Spin conditions in density-matrix bounds: HPSH with P–H1 at 2.1 Å, (7e, 6o)

The model geometry is planar Cs, with these bond lengths in Å: P–S 2.10; P–H1 1.43; S–H2 1.35. Angles: H1–P–S 91°, H2–S–P 95°. Dihedral: H1–P–S–H2 180°. From there P–H1 is set to 2.1 Å, the pieces moving rigidly. H is the Coulomb Hamiltonian of 7 electrons in the 6 natural orbitals of a ²A″ CASSCF/cc-pVDZ solution, with 13 inner orbitals (11 a′, 2 a″) kept full. This finite model is defined by its integrals in double precision, and its lower bounds say nothing about the continuum.

Orbitals (Cs labels; main atomic weights):
1 (a″): S 3pπ
2 (a′): σ(S–H2); S 3p 55%, H2 1s 40%
3 (a′): σ(P–H1); H1 1s 50%, P 3p 48%
4 (a″): P 3pπ
5 (a′): σ*(P–H1); H1 1s 49%, P 3p 48%
6 (a′): σ*(S–H2); H2 1s 50%, S 3p 39%

The determinant Φ with occupations |222100⟩ and unpaired spins up lies at −739.3400 hartree. E is H's lowest doublet eigenvalue, in millihartree (mEh) from there, and −E will be called the correlation energy. How much does each way of imposing the spin tighten the lower bound, and can the bounds order the doublet and the quartet of this H?

Energy bounds are rounded outwards (lower ones down, upper ones up). The gaps and percentages that follow come from the printed numbers.

⟨H⟩ is linear in the one- and two-electron density matrices (the moments), so its minimum under conditions that every state obeys is a lower bound, here certified in interval arithmetic. The minimizing moments are called the optimum. With annihilators a, occupations n = a†a and their total N, ⟨B†B⟩ ≥ 0 for any linear combination B of monomials aa (D), a†a† (Q) or a†a (G). For aaa (T1) or a†aa (T2), the three-electron terms cancel in ⟨B†B + BB†⟩ ≥ 0. T2′ is ⟨B†B + CC†⟩ ≥ 0, where C is of type a†aa and B adds single annihilators to it.

Full CI (102 ²A″ functions) gives a state Ψ with the leading weights |222100⟩ 0.907, |220120⟩ 0.070, |221110⟩ 0.011, |202102⟩ 0.0098, |200122⟩ 0.00077, |121210⟩ 0.00052 and occupations 1.999, 1.977, 1.847, 1.001, 0.153, 0.024. Ψ proves E ≤ −58.188 and is numerically exact, so a lower bound's gap to that is its own slack. The lowest quartet (⁴A″, led by |221110⟩ 0.986, |201112⟩ 0.011) is at most 56.585 and the lowest sextet (⁶A′, led by |121111⟩ 0.948, |111112⟩ 0.033) is at most 498.6.

With only ⟨X(N − 7)⟩ = 0, for X = 1 or a†a, every spin is admitted. ⟨X(S_z − 1/2)⟩ = 0 admits every S ≥ 1/2. ⟨S²⟩ = 3/4 can also be put on spin-averaged moments. One can also fix ⟨S²⟩ together with any S_z of the doublet. In the top component, S_z = 1/2, which is Ψ's and has 4 ↑ and 3 ↓ electrons, ⟨S₋S₊⟩ = 3/4 − 1/2×3/2 = 0, so ⟨XS₊⟩ = 0 as well.

Lower bounds on E, with gaps over the correlation energy:
imposed | moments | DQG | DQG+T1 | DQG+T1+T2′ | seconds | ⟨S²⟩ at DQG
no spin | 204 | −62.17 (6.8%) | −58.954 (1.3%) | −58.254 (0.11%) | 0.05/0.1/0.6 | 0.82
S², averaged | 204 | −61.97 (6.5%) | −58.872 (1.2%) | −58.253 (0.11%) | 0.05/0.1/0.7 | 0.75
S_z = 1/2 alone | 500 | −59.548 (2.3%) | −58.365 (0.30%) | −58.195 (0.012%) | 0.2/0.4/2.6 | 0.75
S², S_z = 1/2, S₊ | 500 | −59.534 (2.3%) | −58.356 (0.29%) | −58.195 (0.012%) | 0.2/0.4/2.3 | 0.75

The top component closes 64% of the averaged DQG gap.

Even in the top component, the DQG optimum violates T1, for example on orbitals 1 [S 3pπ], 2 [σ(S–H2)], 4 [P 3pπ], 5 [σ*(P–H1)] and 6 [σ*(S–H2)]. Take B₁ = a₆↑a₅↓a₄↓ and B₂ = a₆↑a₂↓a₁↓ (braces are anticommutators).
rounded mean of | Ψ | DQG
{B₁†, B₁} = n₄↓n₅↓n₆↑ + (1−n₄↓)(1−n₅↓)(1−n₆↑) = 1 − n₄↓ − n₅↓ − n₆↑ + n₄↓n₅↓ + n₄↓n₆↑ + n₅↓n₆↑ | 0.9088 | 0.9122
{B₂†, B₂} = n₁↓n₂↓n₆↑ + (1−n₁↓)(1−n₂↓)(1−n₆↑) | 0.0004 | −0.0006
{B₁†, B₂} = [n₆↑ + (1−n₆↑)]a†₄↓a†₅↓a₂↓a₁↓ = a†₄↓a†₅↓a₂↓a₁↓ | −0.0070 | −0.0363
The last column's −0.0006 for B₂ is already impossible, and the cross term makes it worse. For B = B₁ + 15B₂, ⟨B†B + BB†⟩ = 0.9122 − 225×0.0006 − 30×0.0363 = −0.3118, against 0.7888 in Ψ. Alone, this 2×2 block gives E ≥ −59.442, closing 6.8% of the gap.

There too, the DQG optimum violates T2, for example on orbitals 1 [S 3pπ], 2 [σ(S–H2)], 4 [P 3pπ], 5 [σ*(P–H1)] and 6 [σ*(S–H2)]. Take B₁ = a†₁↓a₆↓a₅↓ and B₂ = a†₄↓a₆↓a₂↓.
rounded mean of | Ψ | DQG
{B₁†, B₁} = (1−n₁↓)n₅↓n₆↓ + n₁↓(1−n₅↓)(1−n₆↓) = n₁↓ − n₁↓n₅↓ − n₁↓n₆↓ + n₅↓n₆↓ | 0.9158 | 0.9184
{B₂†, B₂} = n₂↓(1−n₄↓)n₆↓ + (1−n₂↓)n₄↓(1−n₆↓) | 0.0006 | −0.0003
{B₁†, B₂} = −[n₆↓ + (1−n₆↓)]a†₄↓a†₅↓a₂↓a₁↓ = −a†₄↓a†₅↓a₂↓a₁↓ | 0.0070 | 0.0363
The last column's −0.0003 for B₂ is already impossible, and the cross term makes it worse. For B = B₁ − 15B₂, ⟨B†B + BB†⟩ = 0.9184 − 225×0.0003 − 30×0.0363 = −0.2381, against 0.8408 in Ψ. Alone, this 2×2 block gives E ≥ −59.465, closing 5.1% of the gap.

With averaged moments, the DQG optimum violates T1, for example on orbitals 3 [σ(P–H1)], 4 [P 3pπ] and 5 [σ*(P–H1)]. Take B₁ = a₅↓a₅↑a₄↑ and B₂ = a₅↑a₄↓a₃↑.
rounded mean of | averaged Ψ | DQG
{B₁†, B₁} = n₄↑n₅↑n₅↓ + (1−n₄↑)(1−n₅↑)(1−n₅↓) = 1 − n₄↑ − n₅↑ − n₅↓ + n₄↑n₅↑ + n₄↑n₅↓ + n₅↑n₅↓ | 0.494 | 0.492
{B₂†, B₂} = n₃↑n₄↓n₅↑ + (1−n₃↑)(1−n₄↓)(1−n₅↑) | 0.008 | −0.002
{B₁†, B₂} = −[n₅↑ + (1−n₅↑)]a†₄↑a†₅↓a₄↓a₃↑ = −a†₄↑a†₅↓a₄↓a₃↑ | −0.052 | −0.068
The last column's −0.002 for B₂ is already impossible, and the cross term makes it worse. For B = B₁ + 5B₂, ⟨B†B + BB†⟩ = 0.492 − 25×0.002 − 10×0.068 = −0.238, against 0.174 in the averaged Ψ.

The quartet is bounded with averaged moments and ⟨S²⟩ = 15/4. With the top component's bounds and the two trial energies, that encloses its height above the doublet.
conditions | quartet ≥ | at least | at most
DQG | 52.30 | 52.30 − (−58.188) = 110.488 | 56.585 − (−59.534) = 116.119
DQG+T1 | 56.118 | 56.118 − (−58.188) = 114.306 | 56.585 − (−58.356) = 114.941
DQG+T1+T2′ | 56.512 | 56.512 − (−58.188) = 114.700 | 56.585 − (−58.195) = 114.780
DQG proves that the doublet is the lower of the two in these orbitals, and the last rung pins the splitting to a width of 0.080, or 0.070% of the trial energies' difference.